One electron in SiH₂¹⁵⁺, with neighbouring nuclei 0.5 bohr apart

Nuclei of charges 14, 1 and 1 are fixed in that order on a line, 0.5 bohr apart. In atomic units and in the continuum, an electron has h = −∇²/2 − Σ Zₖ/rₖ. Bound its lowest level E.

Final and intermediate bounds are rounded outwards (lower ones down, upper ones up), with their coefficients rounded in the safe direction. Gaps come from the printed bounds.

1. The united atom. With kinetic shares 7/8, 1/16, 1/16, h is an average of atoms of charge 16, so E ≥ −16²/2 = −128.

2. A ball around each nucleus. For any vector field F, −∇² ≥ div F − F². Take F outward, of size Z(1 − x²) with x = r/a, in disjoint balls of radius a, and zero outside. In a ball that leaves the potential −W, with W ≤ Z²(1 − x²)²/2 + 2Zx/a + Σ Zₖ/(dₖ − ax), summed over the other nuclei at distances dₖ. That sum is convex, so it lies below its chord. The resulting quartic is convex for x ≥ 0.6, and below that x² − x⁴/2 ≥ 0.82x². Outside the balls the attraction is harmonic, so it peaks on a surface, where it's below W. Hence E ≥ −max W.
Nucleus 1, a = 0.425: the chord runs from 1/0.5 + 1 = 3 to 1/0.075 + 1/0.575 ≤ 15.08, so
W ≤ 101 + 77.97x − 196x² + 98x⁴ ≤ max(101 + 77.97²/(4·160.72), 80.97) ≤ 110.5.
Nucleus 2, a = 0.075: the chord runs from 15/0.5 = 30 to 15/0.425 ≤ 35.30, so
W ≤ 30.5 + 31.97x − x² + x⁴/2 ≤ max(30.5 + 0.6·31.97 − 0.36·0.82, 61.97) ≤ 62.0.
Nucleus 3, a = 0.075: the chord runs from 1/0.5 + 14 = 16 to 1/0.425 + 14/0.925 ≤ 17.49, so
W ≤ 16.5 + 28.16x − x² + x⁴/2 ≤ max(16.5 + 0.6·28.16 − 0.36·0.82, 44.16) ≤ 44.2.
So E ≥ −110.5.

3. A trial state. Put e^(−s) at nucleus 1, with s = 14r. Its kinetic energy is (1/2)·14², and its potential is 14·v(s), with v = 1/s − (1/s + 1)e^(−2s).
Charge 14 at the centre: v = 1.
Charge 1 at distance 0.5: s = 7 and v ≥ 0.14285.
Charge 1 at distance 1: s = 14 and v ≥ 0.071428.
So E ≤ (1/2)·14² − 14·(14 + 0.14285 + 0.071428) ≤ −100.9.

Result: −110.5 ≤ E ≤ −100.9. Relative to the trial state's total binding, 100.9, the gaps are 26.9% (united atom) and 9.5% (balls). The nuclei repel by 15/0.5 + 14 = 44, so the total is at least −66.5, above the −98 of separated nuclei.

Second case. Nuclei of charges 14, 1 and 1 are fixed in that order on a line, 0.8 bohr apart.

1. The united atom. As in the last case.

2. A ball around each nucleus.
Nucleus 1, a = 0.68: the chord runs from 1/0.8 + 1/1.6 = 1.875 to 1/0.12 + 1/0.92 ≤ 9.421, so
W ≤ 99.875 + 48.73x − 196x² + 98x⁴ ≤ max(99.875 + 48.73²/(4·160.72), 50.605) ≤ 103.57.
Nucleus 2, a = 0.12: the chord runs from 15/0.8 = 18.75 to 15/0.68 ≤ 22.06, so
W ≤ 19.25 + 19.98x − x² + x⁴/2 ≤ max(19.25 + 0.6·19.98 − 0.36·0.82, 38.73) = 38.73.
Nucleus 3, a = 0.12: the chord runs from 1/0.8 + 14/1.6 = 10 to 1/0.68 + 14/1.48 ≤ 10.94, so
W ≤ 10.5 + 17.61x − x² + x⁴/2 ≤ max(10.5 + 0.6·17.61 − 0.36·0.82, 27.61) = 27.61.
So E ≥ −103.57.

3. A trial state. Put e^(−s) at nucleus 1, with s = 14r. Its kinetic energy is (1/2)·14², and its potential is 14·v(s), with v = 1/s − (1/s + 1)e^(−2s).
Charge 14 at the centre: v = 1.
Charge 1 at distance 0.8: s = 11.2 and v ≥ 0.089285.
Charge 1 at distance 1.6: s = 22.4 and v ≥ 0.044642.
So E ≤ (1/2)·14² − 14·(14 + 0.089285 + 0.044642) ≤ −99.87.

Result: −103.57 ≤ E ≤ −99.87. Relative to the trial state's total binding, 99.87, the gaps are 28.2% (united atom) and 3.7% (balls). The nuclei repel by 15/0.8 + 14/1.6 = 27.5, so the total is at least −76.07, above the −98 of separated nuclei.

Third case. Nuclei of charges 14, 1 and 1 are fixed in that order on a line, 1.2 bohr apart.

1. The united atom. As in the last case.

2. A ball around each nucleus.
Nucleus 1, a = 1.02: the chord runs from 1/1.2 + 1/2.4 = 1.25 to 1/0.18 + 1/1.38 ≤ 6.281, so
W ≤ 99.25 + 32.49x − 196x² + 98x⁴ ≤ max(99.25 + 32.49²/(4·160.72), 33.74) ≤ 100.90.
Nucleus 2, a = 0.18: the chord runs from 15/1.2 = 12.5 to 15/1.02 ≤ 14.71, so
W ≤ 13 + 13.33x − x² + x⁴/2 ≤ max(13 + 0.6·13.33 − 0.36·0.82, 25.83) = 25.83.
Nucleus 3, a = 0.18: the chord runs from 1/1.2 + 14/2.4 ≤ 6.667 to 1/1.02 + 14/2.22 ≤ 7.287, so
W ≤ 7.167 + 11.74x − x² + x⁴/2 ≤ max(7.167 + 0.6·11.74 − 0.36·0.82, 18.407) ≤ 18.41.
So E ≥ −100.9.

3. A trial state. Put e^(−s) at nucleus 1, with s = 14r. Its kinetic energy is (1/2)·14², and its potential is 14·v(s), with v = 1/s − (1/s + 1)e^(−2s).
Charge 14 at the centre: v = 1.
Charge 1 at distance 1.2: s = 16.8 and v ≥ 0.059523.
Charge 1 at distance 2.4: s = 33.6 and v ≥ 0.029761.
So E ≤ (1/2)·14² − 14·(14 + 0.059523 + 0.029761) ≤ −99.24.

Result: −100.9 ≤ E ≤ −99.24. Relative to the trial state's total binding, 99.24, the gaps are 29.0% (united atom) and 1.7% (balls). The nuclei repel by 15/1.2 + 14/2.4 ≥ 18.33, so the total is at least −82.57, above the −98 of separated nuclei.